Using the spin of an open shell in a 2-RDM bound: 5 electrons in 5 orbitals of the thioformyl radical with its C–H bond stretched to 1.20 Å

The thioformyl radical (CHS, SMILES [CH]=S), with its C–H bond stretched from 1.08 to 1.20 Å. It lies in the xy plane. Bond lengths in Å: C–S 1.56. We keep 5 electrons in 5 localized ROHF/6-31G* orbitals of the doublet, and freeze the other 18. Filled in the mean field: 1 = σ(C–H), 2 = πz(C–S). Half filled: 3 = π*(C–S). Empty: 4 = πz*(C–S), 5 = σ*(C–H).

H = Σ h_pq E_pq + ½ Σ (pq|rs)(E_pq E_rs − δ_qr E_ps), where E_pq = a_p†a_q + b_p†b_q, and a and b annihilate up and down electrons. Our bounds are for this finite model, defined by these rounded integrals, with h_pq = h_qp, (pq|rs) = (qp|rs) = (rs|pq) and all others zero. All energies are in millihartree.
h11 = −2399, h22 = −1800, h33 = −1865, h44 = −1783, h55 = −1591, h13 = −33, h15 = −220, h24 = −276, h35 = 6
(11|11) = 659, (11|22) = 311, (11|33) = 423, (11|44) = 418, (11|55) = 606, (22|22) = 416, (22|33) = 347, (22|44) = 402, (22|55) = 311, (33|33) = 480, (33|44) = 420, (33|55) = 410, (44|44) = 471, (44|55) = 405, (55|55) = 615
(12|12) = 13, (13|13) = 49, (14|14) = 39, (15|15) = 144, (23|23) = 12, (24|24) = 112, (25|25) = 7, (34|34) = 28, (35|35) = 40, (45|45) = 21
(11|13) = −26, (11|15) = 35, (11|24) = 119, (11|35) = 47, (22|13) = 9, (22|15) = 57, (22|24) = −11, (22|35) = −30, (33|13) = 47, (33|15) = 76, (33|24) = 77, (33|35) = −16, (44|13) = 24, (44|15) = 96, (44|24) = 70, (44|35) = −22, (55|13) = −38, (55|15) = 1, (55|24) = 107, (55|35) = 42
(12|14) = 22, (12|23) = 5, (12|25) = 7, (12|34) = 9, (12|45) = 14, (13|15) = 39, (13|24) = 12, (13|35) = −5, (14|23) = 8, (14|25) = 13, (14|34) = 17, (14|45) = 25, (15|24) = 39, (15|35) = −41, (23|34) = 11, (23|45) = 3, (24|35) = 7, (25|34) = 3, (25|45) = 11, (34|45) = 5

How cheaply can we narrow the window on the energy E of the lowest doublet, and how much comes from its spin alone? The variational 2-RDM (two-electron reduced density matrix) lower bound, or bootstrap, is a semidefinite program. Its unknowns are the one- and two-body moments (expectation values), and it minimizes ⟨H⟩ under conditions that the true state meets. The moments that it finds, the minimizer, need not be those of any state. They can be taken real, and averaged over spin rotations and the changes of orbitals' signs that leave H unchanged. For an open shell, averaging over rotations makes the program smaller but the bound weaker. We start with the sum rules ⟨N⟩ = 5, ⟨E_pq N⟩ = 5⟨E_pq⟩ and ⟨S²⟩ = ¾, and with ⟨O†O⟩ ≥ 0 for every O that removes two electrons (the P condition), adds two (Q) or moves one (G). Our plan from the start is to take the state with Sz = S in place of the average over rotations. In the first step we compare that with some cheap conditions, and then we set a target for the gap. At each later step we try further conditions, going on to larger ones, up to a limit, if none gains much. We shortlist them by their results, and from that list keep the cheapest that meets the target, or else the cheapest that gains at least half as much as the best.

For orbital 1, say, α1 = a1†a1, β1 = b1†b1, α1′ = 1 − α1, n1 = E11, m1 = 2 − n1, S1 is its spin, and z1 and s1 project on zero and single occupation. A configuration lists the number of electrons in each orbital. The upper bound comes from a trial state, here the lowest doublet eigenvector, at −6535.213. Its main configurations, with their weights rounded down, are 22100 93.8%, 20120 3.4%, 21110 0.99%, 02102 0.79%, 11111 0.29%, 12002 0.13%. Numbers are computed in floating point unless they are called proved. Proved bounds are rounded outwards. Unproved energies and gains can be off by 1 in their last digit, as we round them so that they add up. Working uses the printed numbers, an expectation value given without working uses the unrounded moments, and a 0 may be a small number rounded.

Step 1. P, Q and G give −6542.689, which leaves a gap of 7.476. We show a few of the moments, rounded, in units of 10⁻⁴. We mostly pick ones that differ a lot from the trial state's, or that a test below depends on.
moment | meaning | trial state | minimizer
z1 | σ(C–H) empty | 103 | 146
m1m2 | holes in σ(C–H) times holes in πz(C–S) | 61 | 311
m1n4 | holes in σ(C–H) times electrons in πz*(C–S) | 102 | 433
m1n5 | holes in σ(C–H) times electrons in σ*(C–H) | 421 | 568
S2·S5 | spin correlation of πz(C–S) and σ*(C–H) | 6 | 27
S3·S4 | spin correlation of π*(C–S) and πz*(C–S) | 11 | 58
E51E42 | electrons from σ(C–H) to σ*(C–H) and from πz(C–S) to πz*(C–S) | −768 | −1086
Against the trial state, the minimizer changes the terms of H that move no electrons by +8.17. Among the others, it saves most on moving two electrons from σ(C–H) and πz(C–S) to πz*(C–S) and σ*(C–H) (−2.62), then a pair from σ(C–H) to σ*(C–H) (−2.48), then a pair from σ(C–H) to πz*(C–S) (−2.17).

In this step we search separately for inequalities that involve the total spin, and reserve up to two numbered tests for them, even if other kinds of test promise more. To find the other numbered tests, we scan thousands of simple inequalities and equations at the minimizer, and pick a few that it breaks, favouring short ones with a large estimated gain.

(1) Let T = S4 + S5, the spin of πz*(C–S) and σ*(C–H), and R = S − T. They must couple to spin ½, so T·S = ½(S² + T² − R²) is 0 if T² = 0, and otherwise has these ranges: T² = ¾, −¼ to ¾; T² = 2, −½ to 1. So T² − T·S ≥ 0.
⟨T·R⟩ = ⟨S1·S4 + S2·S4 + S3·S4 + S1·S5 + S2·S5 + S3·S5⟩ = 19 + (−39) + 58 + (−18) + 27 + 8 = 55
With T·S = T² + T·R, ⟨T² − T·S⟩ = ⟨−T·R⟩ = −55, which is impossible. The trial state gives 9.7. Mixing in 55/64.7 ≈ 85% of the trial state would repair it, so alone it can close at most that much of the gap.

(2) X = β4 + α5 − α1′ takes integer values, so X(X − 1) ≥ 0.
⟨½X(X − 1)⟩ = ⟨α1′ − α1′β4 − α1′α5 + β4α5⟩ = 169 − 114 − 148 + 63 = −30, which is impossible. The trial state gives 18.

(3) W = S1·S2 − S1·S4 vanishes unless σ(C–H) has an unpaired electron. If only orbital 2 has one too, W ≥ −¾, and if only 4 has, W ≥ −¼. If both have, W is 0 in the quartet and ±½√3 in the doublets. So, rounding down, W ≥ −⅞ s1.
⟨⅞ s1 + S1·S2 − S1·S4⟩ = ⅞(46) + (−52) − 19 ≈ −31, which is impossible. The trial state gives 23.1.

Erdahl's T1 condition is ⟨O†O + OO†⟩ ≥ 0 for any sum O of products of three annihilators. The three-body terms cancel. T2 is like T1, but for products of a creator followed by two annihilators. T2′ extends T2 by letting each of its two squares add its own single annihilators, on any of the same orbitals, to O. Braces limit O to some orbitals. Three sets in braces give the orbitals for each of O's three factors. We can ask that a few orbitals have a positive reduced density matrix, with only the electron numbers and spins that the other orbitals can complete. Its higher moments are new unknowns, shared with any other condition on those orbitals.
A condition's cost is its number of Lagrange multipliers: one for an equation or inequality, and r(r + 1)/2 for each spin block with r rows, which makes 1000 for P, Q and G. Its least eigenvalue is that of its matrix at the current minimizer, in the moments' units, with a row for each distinct product of operators. Its gain is the rise in the bound when we add it and solve again. A density matrix has a row for each allowed state. Higher moments are chosen to make the least eigenvalue as large as possible, even where kept conditions share them.
Instead of averaging over rotations, we can take the member |ψ⟩ of the multiplet with Sz = S. Its up and down moments are then separate unknowns, the sum rules say that N↑ − 3, N↓ − 2 and S₊ = Σ a_p†b_p annihilate it, and each block has one change in Sz instead of one spin.
To search for good orbitals for a type of condition, we estimate the gains of many choices, solve with up to three of the most promising, and list the best. Other candidates may just take the orbitals of a numbered test. In all we solve with 16 conditions, and list 10.
condition | cost | least eigenvalue | gain
(1) alone | 1 | – | 0.079
(1) for every choice of orbitals | 10 | – | 0.079
(2) for every choice of orbitals | 30 | – | 0.318
(3) for every choice of orbitals | 60 | – | 0.263
T1 on {5}{2,4}{1,3,5} | 65 | −63 | 1.095
T2′ on {3,4} | 81 | −36 | 0.089
density matrix of {1,3,5} | 103 | −4.7 | 1.734
density matrix of {1,2,4} | 103 | −2.8 | 0.674
T2′ on {1,2,3,4}†{3}{2,3,4} | 442 | −166 | 1.109
P, Q and G for Sz = S | 2795 | – | 4.502
Taking Sz = S gains most in this table, but we put a low cap on the others' cost. Adding all of T1 instead would gain 6.439 at a cost of 875. As planned, we take Sz = S from now on, and the gap falls to 2.974. We set a target of 0.3.

Step 2.
moment | meaning | trial state | minimizer
z1 | σ(C–H) empty | 103 | 127
n4n5 | electrons in πz*(C–S) times electrons in σ*(C–H) | 55 | 181
α3 − β3 | spin density of π*(C–S) | 9872 | 9811
α4 − β4 | spin density of πz*(C–S) | 106 | 155
E51² | a pair from σ(C–H) to σ*(C–H) | −1824 | −1931

The negative eigenvalues of the whole T1 matrix, over spin orbitals, add up to −632 in those units, with most weight on products of the orbitals 145 (16%), 125 (11%), 124 (8%) and 234 (8%). Those of T2 add up to −3220, led by 2†15 (7%), 4†15 (6%), 1†14 (4%) and 1†15 (4%).

(4) This tests the amplitude for moving two electrons from σ(C–H) and π*(C–S) to σ*(C–H) with the T2 operators u = b1†a1a5, v = b2†a1a4 and w = b5†a1a3, writing (u,v) for ⟨u†v + vu†⟩.
(u,u) = ⟨α1β1′α5 + α1′β1α5′⟩ = ⟨α1′ − α1′β1′ − α1′α5 + β1′α5⟩ = 135 − 127 − 132 + 139 = 15
(v,v) = ⟨α1β2′α4 + α1′β2α4′⟩ = ⟨α1′ − α1′β2′ − α1′α4 + β2′α4⟩ = 135 − 51 − 51 + 432 = 465
(w,w) = ⟨α1α3β5′ + α1′α3′β5⟩ = ⟨α3 − α1′α3 + α1′β5 − α3β5⟩ = 9891 − 104 + 105 − 88 = 9804
(u,v) = ⟨−a5†b2†b1a4⟩ = 85
(u,w) = ⟨−a5†b5†b1a3⟩ = −422
(v,w) = ⟨−a4†b5†b2a3⟩ = 115
For O = 20u − 4v + w, (O,O) = 400(15) + 16(465) + 9804 − 160(85) + 40(−422) − 8(115) = −8156, which is impossible. The trial state gives 2893. So alone it can close at most 8156/11049 ≈ 74% of the gap.

(5) In a doublet, the spins of σ(C–H) and πz*(C–S) are correlated equally along every axis, since S1·S4 − 3 S1z S4z has spin 2, which can't couple ½ to ½.
⟨S1·S4 − 3 S1z S4z⟩ = ⟨½ α1′α4 − ½ β1′α4 − ½ α1′β4 − a1†b4†b1a4 + ½ β1′β4⟩ = ½(51) − ½(83) − ½(44) − (−5) + ½(49) = −8.5, which is impossible.

Spin-resolved P, Q and G count only the part of O|ψ⟩ whose spin equals its Sz = M ≥ 0. With O′ = [S₊, O] and O″ = [S₊, O′], its squared norm is ⟨O†O⟩ − ⟨O′†O′⟩/(2M + 2) + ⟨O″†O″⟩/(2(2M + 2)(2M + 3)). The quadrupole sum rules say that all two-body operators of spin 2 have zero expectation in a doublet.
We solve with 12 conditions, and list 9.
condition | cost | least eigenvalue | gain
(4) alone | 1 | – | 0.159
(4) with any coefficients | 6 | −20 | 0.180
quadrupole sum rules | 55 | – | 0.205
T2 on {2,4}†{5}{1,5} | 78 | −22 | 0.140
T1 on {1,4,5} | 92 | −15 | 0.186
T1 on {1,2}{1,5}{1,4,5} | 326 | −31 | 0.546
spin-resolved P | 380 | −3.0 | 0.014
spin-resolved Q | 380 | −9.9 | 0.063
spin-resolved G | 1600 | −20 | 0.358
We keep T1 on {1,2}{1,5}{1,4,5}, and the gap falls to 2.428.

Step 3.
moment | meaning | trial state | minimizer
m2n4 | holes in πz(C–S) times electrons in πz*(C–S) | 1549 | 1619
n4n5 | electrons in πz*(C–S) times electrons in σ*(C–H) | 55 | 179
α3 − β3 | spin density of π*(C–S) | 9872 | 9808
α4 − β4 | spin density of πz*(C–S) | 106 | 147
E51E42 | electrons from σ(C–H) to σ*(C–H) and from πz(C–S) to πz*(C–S) | −768 | −906

The negative eigenvalues of T1 add up to −482, led by 145 (12%), 135 (11%), 125 (11%) and 244 (8%). Those of T2 add up to −2461, led by 2†15 (7%), 4†15 (7%), 1†14 (4%) and 1†24 (4%).

(6) This tests the amplitude for moving two electrons from σ(C–H) and πz*(C–S) to πz(C–S) and σ*(C–H) with the T2 operators u = a3†b2b4, v = a1†b1b5, w = a1†b2b4 and x = a2†b1b4.
(u,u) = ⟨β2α3′β4 + β2′α3β4′⟩ = ⟨β4 + β2′α3 − β2′β4 − α3β4⟩ = 393 + 363 − 381 − 369 = 6
(v,v) = ⟨α1′β1β5 + α1β1′β5′⟩ = ⟨β1′ − α1′β1′ + α1′β5 − β1′β5⟩ = 159 − 121 + 100 − 123 = 15
(w,w) = ⟨α1′β2β4 + α1β2′β4′⟩ = ⟨β2′ − α1′β2′ + α1′β4 − β2′β4⟩ = 438 − 47 + 39 − 381 = 49
(x,x) = ⟨β1α2′β4 + β1′α2β4′⟩ = ⟨β1′ − β1′α2′ − β1′β4 + α2′β4⟩ = 159 − 43 − 48 + 365 = 433
(u,v) = 0
(u,w) = ⟨a3†a1β2′ − a3†a1β4⟩ = −22 − (−12) = −10
(u,x) = ⟨−a3†b1†b2a2⟩ = −58
(v,w) = ⟨b1†b5†b4b2⟩ = −3
(v,x) = ⟨−a2†b5†b4a1⟩ = 77
(w,x) = ⟨−a2†b2†b1a1⟩ = −65
For O = 6u − 5v + 3w + 2x, (O,O) = 36(6) + 25(15) + 9(49) + 4(433) − 60(0) + 36(−10) + 24(−58) − 30(−3) − 20(77) + 12(−65) = −1218, which is impossible. The trial state gives 413. So alone it can close at most 1218/1631 ≈ 75% of the gap.

We solve with 16 conditions, and list 11.
condition | cost | least eigenvalue | gain
(6) alone | 1 | – | 0.128
quadrupole sum rules | 55 | – | 0.122
T1 on {4}{1,3}{2,4} | 78 | −13 | 0.100
T2 on {3,5}†{4}{2,4} | 78 | −5.2 | 0.013
T1 on {1,3,5} | 92 | −18 | 0.280
spin-resolved Q | 380 | −9.5 | 0.058
spin-resolved P | 380 | −2.3 | 0.014
T1 on {1,3,4,5} | 620 | −31 | 0.933
T1 on {4,5}{1,2,3}{1,2,3} | 642 | −31 | 0.899
T2 on {2,4}†{1,3,5}{1,3,5} | 642 | −36 | 0.696
spin-resolved G | 1600 | −12 | 0.232
We keep T1 on {1,3,4,5}, and the gap falls to 1.495.

Step 4.
moment | meaning | trial state | minimizer
z1 | σ(C–H) empty | 103 | 113
n4n5 | electrons in πz*(C–S) times electrons in σ*(C–H) | 55 | 153
α3 − β3 | spin density of π*(C–S) | 9872 | 9823
α4 − β4 | spin density of πz*(C–S) | 106 | 136
E51E42 | electrons from σ(C–H) to σ*(C–H) and from πz(C–S) to πz*(C–S) | −768 | −893
Against the trial state, the minimizer changes the terms of H that move no electrons by +2.08. Among the others, it saves most on moving two electrons from σ(C–H) and πz(C–S) to πz*(C–S) and σ*(C–H) (−1.00), then a pair from σ(C–H) to πz*(C–S) (−0.59), then a pair from πz(C–S) to πz*(C–S) (−0.40).

The negative eigenvalues of T1 add up to −333, led by 145 (15%), 125 (12%), 124 (10%) and 234 (9%). Those of T2 add up to −1633, led by 4†24 (6%), 2†15 (5%), 4†15 (5%) and 1†14 (5%).

(7) In a doublet, the spins of πz(C–S) and πz*(C–S) are correlated equally along every axis, since 3 S2z S4z − S2·S4 has spin 2, which can't couple ½ to ½.
⟨3 S2z S4z − S2·S4⟩ = ⟨−½ α2′α4 + ½ β2′α4 + ½ α2′β4 + a2†b4†b2a4 − ½ β2′β4⟩ = −3, which is impossible.

(8) This tests the amplitude for moving two electrons from σ(C–H) and π*(C–S) to σ*(C–H) with the T2 operators u = b1†a1a5, v = b1†a2a4, w = b2†a1a4 and x = b5†a1a3.
(u,u) = ⟨α1β1′α5 + α1′β1α5′⟩ = ⟨α1′ − α1′β1′ − α1′α5 + β1′α5⟩ = 125 − 113 − 114 + 122 = 20
(v,v) = ⟨β1′α2α4 + β1α2′α4′⟩ = ⟨α2′ − β1′α2′ + β1′α4 − α2′α4⟩ = 441 − 46 + 69 − 441 = 23
(w,w) = ⟨α1β2′α4 + α1′β2α4′⟩ = ⟨α1′ − α1′β2′ − α1′α4 + β2′α4⟩ = 125 − 37 − 47 + 420 = 461
(x,x) = ⟨α1α3β5′ + α1′α3′β5⟩ = ⟨α3 − α1′α3 + α1′β5 − α3β5⟩ = 9904 − 114 + 90 − 97 = 9783
(u,v) = ⟨a1†a5†a4a2⟩ = −1
(u,w) = ⟨−a5†b2†b1a4⟩ = 72
(u,x) = ⟨−a5†b5†b1a3⟩ = −376
(v,w) = ⟨−a2†b2†b1a1⟩ = −59
(v,x) = 0
(w,x) = ⟨−a4†b5†b2a3⟩ = 115
For O = 20u − 6v − 4w + x, (O,O) = 400(20) + 36(23) + 16(461) + 9783 − 240(−1) − 160(72) + 40(−376) + 48(−59) − 12(0) − 8(115) = −4085, which is impossible. The trial state gives 2507.

We solve with 11 conditions, and list 8.
condition | cost | least eigenvalue | gain
(8) with any coefficients | 10 | −9.9 | 0.097
quadrupole sum rules | 55 | – | 0.094
T2 on {1,3,5}†{2,4}{2,4} | 252 | −21 | 0.160
spin-resolved P | 380 | −2.0 | 0.015
spin-resolved Q | 380 | −4.6 | 0.037
T1 on {1,2,3,4} | 620 | −16 | 0.314
T1 on {1,4}{2,4}{1,3,4,5} | 812 | −19 | 0.529
spin-resolved G | 1600 | −11 | 0.115
We keep T1 on {1,2,3,4}, and the gap falls to 1.181.

Step 5.
moment | meaning | trial state | minimizer
m1m2 | holes in σ(C–H) times holes in πz(C–S) | 61 | 156
n4n5 | electrons in πz*(C–S) times electrons in σ*(C–H) | 55 | 161
α3 − β3 | spin density of π*(C–S) | 9872 | 9834
α4 − β4 | spin density of πz*(C–S) | 106 | 123
E51E42 | electrons from σ(C–H) to σ*(C–H) and from πz(C–S) to πz*(C–S) | −768 | −861

The negative eigenvalues of T1 add up to −269, led by 145 (18%), 125 (16%), 245 (8%) and 124 (8%). Those of T2 add up to −1326, led by 4†24 (5%), 2†15 (5%), 4†15 (4%) and 1†14 (4%).

(9) This tests the amplitude for moving two electrons from σ(C–H) and πz*(C–S) to πz(C–S) and σ*(C–H) with the T2 operators u = a2†a1a5, v = b1†b2a5, w = b4†b3a5 and x = b4†a5b5.
(u,u) = ⟨α1α2′α5 + α1′α2α5′⟩ = ⟨α1′ − α1′α2′ − α1′α5 + α2′α5⟩ = 124 − 25 − 111 + 30 = 18
(v,v) = ⟨β1′β2α5 + β1β2′α5′⟩ = ⟨β2′ − β1′β2′ + β1′α5 − β2′α5⟩ = 436 − 39 + 119 − 44 = 472
(w,w) = ⟨β3β4′α5 + β3′β4α5′⟩ = ⟨β4 − β3β4 + β3α5 − β4α5⟩ = 396 − 5 + 19 − 44 = 366
(x,x) = ⟨β4′α5β5 + β4α5′β5′⟩ = ⟨β4 − β4α5 − β4β5 + α5β5⟩ = 396 − 44 − 27 + 100 = 425
(u,v) = ⟨a2†b2†b1a1⟩ = 57
(u,w) = ⟨a1†b4†b3a2⟩ = −64
(u,x) = ⟨−a2†b5†b4a1⟩ = 66
(v,w) = ⟨b2†b4†b3b1⟩ = −26
(v,x) = ⟨−b1†b5†b4b2⟩ = 7
(w,x) = ⟨b5†b3β4 − b5†b3α5⟩ = 11 − 33 = −22
For O = 8u − v + w − x, (O,O) = 64(18) + 472 + 366 + 425 − 16(57) + 16(−64) − 16(66) − 2(−26) + 2(7) − 2(−22) = −467, which is impossible. The trial state gives 372.

We solve with 16 conditions, and list 11.
condition | cost | least eigenvalue | gain
(9) with any coefficients | 10 | −8.3 | 0.058
quadrupole sum rules | 55 | – | 0.069
T1 on {1}{2,4}{1,3,5} | 230 | −17 | 0.238
spin-resolved P | 380 | −3.9 | 0.022
spin-resolved Q | 380 | −2.5 | 0.017
T1 on {1,2,4,5} | 620 | −11 | 0.206
T2 on {1,5}†{1,5}{2,4} | 672 | −8.8 | 0.162
T1 on {1,4}{2,4}{1,3,4,5} | 812 | −17 | 0.327
T2 on {1,3,5}†{1,5}{2,4} | 1488 | −19 | 0.418
spin-resolved G | 1600 | −7.8 | 0.100
all of T1 | 2660 | −27 | 1.035
We keep all of T1, and the gap falls to 0.146.

That meets the target. All three spin-resolved conditions and the quadrupole sum rules, in place of our additions, would leave 2.404. Leaving out each addition in turn would lose 0.000, 0.000, 0.000 and 1.035. So T1 on {1,3,4,5}, the costliest that the target can spare, could now be dropped, which would save 620 and leave a gap of 0.146. For comparison, P, Q and G for Sz = S would leave 0.012 with all of T2′ at a cost of 36960.

For the conditions that we kept, the Lagrange multipliers write H as a constant plus terms with nonnegative expectation values (a sum-of-squares certificate, too long to print). Rounding them and the trial state, checking in exact arithmetic and rounding the result outwards proves −6535.360 ≤ E ≤ −6535.212.
Evaluating the certificate in the trial state shows where the remaining gap is, rounded so as to add up: 0.010 in P, 0.020 in Q, 0.073 in G and 0.043 in all of T1. The other conditions have under 0.001 each.